A two-dimensional donor at the focus of a hard half ellipse

Let r₁ and r₂ be the distances from z = −0.5 and z = 0.5 on the axis. An electron is kept to r₁ + r₂ < 3 and z > 0, with ψ = 0 on the boundary and H = −½∇² − 1/r₂, in effective atomic units. Enclose E, the lowest level that is even in y, in the continuum (y, z) plane.

Bounds are rounded outwards (lower ones down, upper ones up), as are the least and greatest ratios before they are added. Gaps come from the printed numbers.

Removing the wall gives E ≥ −2. The disc of radius 0.5 about the nucleus fits inside, so a local-energy bound in it gives E ≤ 3.908. The disc of radius 1.5 contains the cavity, so a local-energy bound in it gives E ≥ −1.893.

With ξ, η = (r₁ ± r₂) and ψ = f(ξ)g(η), 2r₁r₂(H − ε)ψ/ψ = α(ξ) + β(η), where
  αf = (1 − ξ²)f″ − ξf′ − (½εξ² + ξ)f,
  βg = (η² − 1)g″ + ηg′ + (½εη² − η)g.
For positive f and g that vanish at the wall, min α + min β ≥ 0 proves E ≥ ε, and max α + max β ≤ 0 proves E ≤ ε, since (H − ε)ψ/ψ then has one sign (Barta). Put ξ = 1 + 2t in f and η = 1 − t in g, with derivatives in t from now on. When a quotient's numerator and denominator are expanded in t^j(1 − t)^(n − j), it is a weighted mean of the ratios of their coefficients.

At ε = −0.8:
  αf = −(t + t²)f″ − (0.5 + t)f′ − (0.6 + 0.4t − 1.6t²)f, and a finite α needs f″(1) = −(3/4)f′(1),
  f = (1 − t)(26 − 15t + 6t² − t³) = 26 − 41t + 21t² − 7t³ + t⁴,
  α = (4.9 − 2.9t + 11t² − 9.8t³ + 10t⁴ − 1.6t⁵)/(26 − 15t + 6t² − t³),
  with ratios 4.9/26 ≈ 0.1885, 21.6/115 ≈ 0.1878, 48.4/206 ≈ 0.2350, 54.8/187 ≈ 0.2930, 36.3/86 ≈ 0.4221, 11.6/16 ≈ 0.7250.
  βg = −(2t − t²)g″ − (1 − t)g′ − (1.4 − 1.8t + 0.4t²)g, and a finite β needs g″(1) = 0,
  g = (1 − t)(61 − 15t + 7t² − t³ + t⁴) = 61 − 76t + 22t² − 8t³ + 2t⁴ − t⁵,
  β = (−9.4 − 1.2t + 14.8t² − 32t³ + 19t⁴ + 2.2t⁵ − 0.4t⁶)/(61 − 15t + 7t² − t³ + t⁴),
  with ratios −9.4/61 ≈ −0.1541, −57.6/351 ≈ −0.1641, −132.2/847 ≈ −0.1561, −172.8/1097 ≈ −0.1575, −141.2/805 ≈ −0.1754, −59/318 ≈ −0.1855, −7/53 ≈ −0.1321.
Since 0.187 − 0.186 > 0, E ≥ −0.8.

At ε = −0.6:
  αf = −(t + t²)f″ − (0.5 + t)f′ − (0.7 + 0.8t − 1.2t²)f,
  f = (1 − t)(13 − 7t + 2t²) = 13 − 20t + 9t² − 2t³,
  α = (0.9 − 2.5t + 1.8t² − 10t³ + 2.4t⁴)/(13 − 7t + 2t²),
  with ratios 0.9/13 ≈ 0.0692, 1.1/45 ≈ 0.0244, −0.3/59 ≈ −0.0051, −10.3/35 ≈ −0.2943, −7.4/8 ≈ −0.9250.
  βg = −(2t − t²)g″ − (1 − t)g′ − (1.3 − 1.6t + 0.3t²)g,
  g = (1 − t)(100 − 22t + 9t² + t³ − t⁴ + t⁵) = 100 − 122t + 31t² − 8t³ − 2t⁴ + 2t⁵ − t⁶,
  β = (−8 + 2.6t − 18.9t² + 61.7t³ − 79.8t⁴ + 32.8t⁵ + 1.9t⁶ − 0.3t⁷)/(100 − 22t + 9t² + t³ − t⁴ + t⁵),
  with ratios −8/100 ≈ −0.0800, −53.4/678 ≈ −0.0788, −171.3/1977 ≈ −0.0866, −273.8/3216 ≈ −0.0851, −250/3153 ≈ −0.0793, −154.4/1864 ≈ −0.0828, −60/616 ≈ −0.0974, −8/88 ≈ −0.0909.
Since 0.070 − 0.078 < 0, E ≤ −0.6.

Polynomials fitted to flatten α and β do better, and are checked exactly. Numerical solutions guide the fits and each ε. The ranges are taken at ε ≈ E, and gaps are relative to the free level's binding 2. Degrees 2 and 3 gave no enclosure.
degree | range of α | range of β | lower | upper | relative gap | seconds
4 | 0.0060 | 0.058 | −0.79 | −0.59 | 0.10 | 0.1
6 | 0.0012 | 0.0021 | −0.6987 | −0.6903 | 0.0042 | 0.09
8 | 3.9e-5 | 7.2e-5 | −0.69470 | −0.69441 | 1.5e-4 | 0.1
11 | 2.1e-7 | 4.3e-7 | −0.6945599 | −0.6945582 | 8.5e-7 | 0.2
α and β approach the separation constants 0.1172 and −0.1172 (uncertified).

Scaling the wall and both foci together:
focus's z | lower | upper
0.35 | 1.5235 | 1.5236
0.45 | −0.2322 | −0.2321
0.5 | −0.6946 | −0.6945
0.7 | −1.5382 | −1.5381